Zero-range trimers of two identical ¹³³Cs bosons and one ¹⁶⁸Er atom

Two identical ¹³³Cs bosons and one ¹⁶⁸Er atom are at rest in the continuum, with orbital angular momentum L = 0. Units are such that ħ²/2m = 1 and 19/24. The ¹³³Cs–¹⁶⁸Er and ¹³³Cs–¹³³Cs pairs have zero-range s-wave forces, which act only while the third particle's wave number q is below Λ = 1. The scattering length is a₁ = −20, −200, −1000, ∞, 5000, 200 or 10 for the first, with a₂ = −10. Enclose the trimers' energies E = −B.

Bounds and ranges are rounded outwards (lower ends down, upper ends up), with λ and each entry of Schur's maximum rounded up. Percentage excesses come from the printed bounds.

Counting levels. Below the dimer threshold, the number of levels under −B equals the number of eigenvalues above 1 of the Skorniakov–Ter-Martirosian kernel K(q, q′) on 0 < q < Λ (Birman–Schwinger). With k = ħ²/2m, a pair ij and its spectator l have kinetic energy κp² + νq², where κ = kᵢ + kⱼ and ν = kₗ + kᵢkⱼ/κ, and d(q) is the pair's inverse scattering amplitude. Passing a particle k from a pair κ to a pair κ′ contributes w/(π sin φ) times the Legendre function Q₀(z) = artanh(1/z), where sin φ = k/√(κκ′) and w counts the exchanges:
¹³³Cs–¹⁶⁸Er has κ = 43/24 and ν = 62/43, so d₁(q) = √(0.8048q² + (24/43)B) − 1/a₁;
¹³³Cs–¹³³Cs has κ = 2 and ν = 31/24, so d₂(q) = √((31/48)q² + (1/2)B) − 1/a₂;
w = 1 and sin φ ≈ 0.4419 give K₁₁ ≈ 0.7204 Q₀[((43/24)q² + (43/24)q′² + B)/((19/12)qq′)]/√(d₁(q) d₁(q′));
w = √2 and sin φ ≈ 0.5283 give K₁₂ ≈ 0.8521 Q₀[(2q² + (43/24)q′² + B)/(2qq′)]/√(d₁(q) d₂(q′)).
K is symmetric, and its other blocks vanish. These decimals are rounded, and everything is calculated from the unrounded κ, ν and sin φ.

Scale invariance. At B = 1/a = 0 and without the cut-off, each block multiplies q^(is − 1/2) by 2w sinh(φs)/[s sin 2φ cosh(πs/2)], with q measured in units of √κ. At s = 0 these form the matrix [1.1546, 1.7548; 1.7548, 0], whose top eigenvalue is at most λ = 2.425. It falls to 1 at s₀ ∈ [1.00868, 1.00869], so when every a is infinite there is an Efimov tower, with energy ratios tending to exp(2π/s₀) ≈ 507.3. Since Q₀ is positive and falls as B grows, Schur's test rules out levels below −B if d(q) ≥ λq√(ν/κ) for all q < Λ. Take a₁ = ∞. The worst q is Λ, so B ≤ max of κ(λΛ√(ν/κ) + 1/a)² − νΛ², that is of 7.04 and 5.55.

Sharper tests. A trace of K² or K⁴ below 1 also excludes levels. For two-sided bounds, K is interpolated at n Gauss points on each of about 6 panels (more at shallower depths). Analyticity bounds the error in the Hilbert–Schmidt norm by a δ ∝ 3⁻ⁿ, and no eigenvalue moves by more. For the lowest level:
test | B ≥ | B ≤ | its excess over the best lower bound | time
Schur's test | – | 7.04 | 17550% | <0.01 s
tr K² < 1 | – | 0.0726 | 82% | 0.06 s
tr K⁴ < 1 | – | 0.0430 | 7.8% | 0.07 s
n = 7, δ ≈ 0.060 | 0.015 | 0.061 | 53% | 0.1 s
n = 10, δ ≈ 0.0022 | 0.0392 | 0.0412 | 3.3% | 0.1 s
n = 14, δ ≈ 2.7×10⁻⁵ | 0.039877 | 0.039894 | 0.021% | 0.1 s
n = 19, δ ≈ 1.1×10⁻⁷ | 0.03988576 | 0.03988595 | 0.00048% | 0.2 s
At that level K's largest eigenvalues in size are about 1.000, −0.481, 0.221, −0.107 and 0.048; all but the 1 are slack in the traces. The leading eigenvector is 68% ¹³³Cs–¹⁶⁸Er and 32% ¹³³Cs–¹³³Cs. As the depth below threshold shrinks, the three highest eigenvalues rise (uncertified; the trace runs over all, unrounded):
depth | first | second | third | tr K²
4 | 0.0797 | 0.00068 | 7.3×10⁻⁶ | 0.008034
0.4 | 0.4880 | 0.0403 | 0.00362 | 0.2997
0.04 | 0.9995 | 0.2210 | 0.0480 | 1.294
0.004 | 1.308 | 0.4609 | 0.1528 | 2.353
0.0004 | 1.452 | 0.6599 | 0.2807 | 3.115
4×10⁻⁶ | 1.533 | 0.8928 | 0.5148 | 4.028
4×10⁻⁸ | 1.544 | 0.9994 | 0.6943 | 4.700

The spectrum, with n = 19 (14 for the last column) and up to five levels. Depths are measured from the threshold.
a₁ | threshold B | depths of the levels | any other is shallower than
−20 | 0 | [0.02113, 0.02114] | 1×10⁻⁹
−200 | 0 | [0.03780, 0.03781] | 1×10⁻⁹
−1000 | 0 | [0.03946, 0.03947] | 1×10⁻⁹
∞ | 0 | [0.03988, 0.03989]; [3.844×10⁻⁸, 3.846×10⁻⁸] | 1×10⁻⁹
5000 | 7.167×10⁻⁸ | [0.03997, 0.03998]; [3.847×10⁻⁷, 3.848×10⁻⁷] | 1×10⁻⁹
200 | 4.479×10⁻⁵ | [0.04197, 0.04198]; [1.944×10⁻⁵, 1.945×10⁻⁵] | 4×10⁻⁹
10 | 0.01792 | [0.07384, 0.07385] | 2×10⁻⁶
At a₁ = −20, −200 and −1000 the trimer is Borromean, as no pair binds.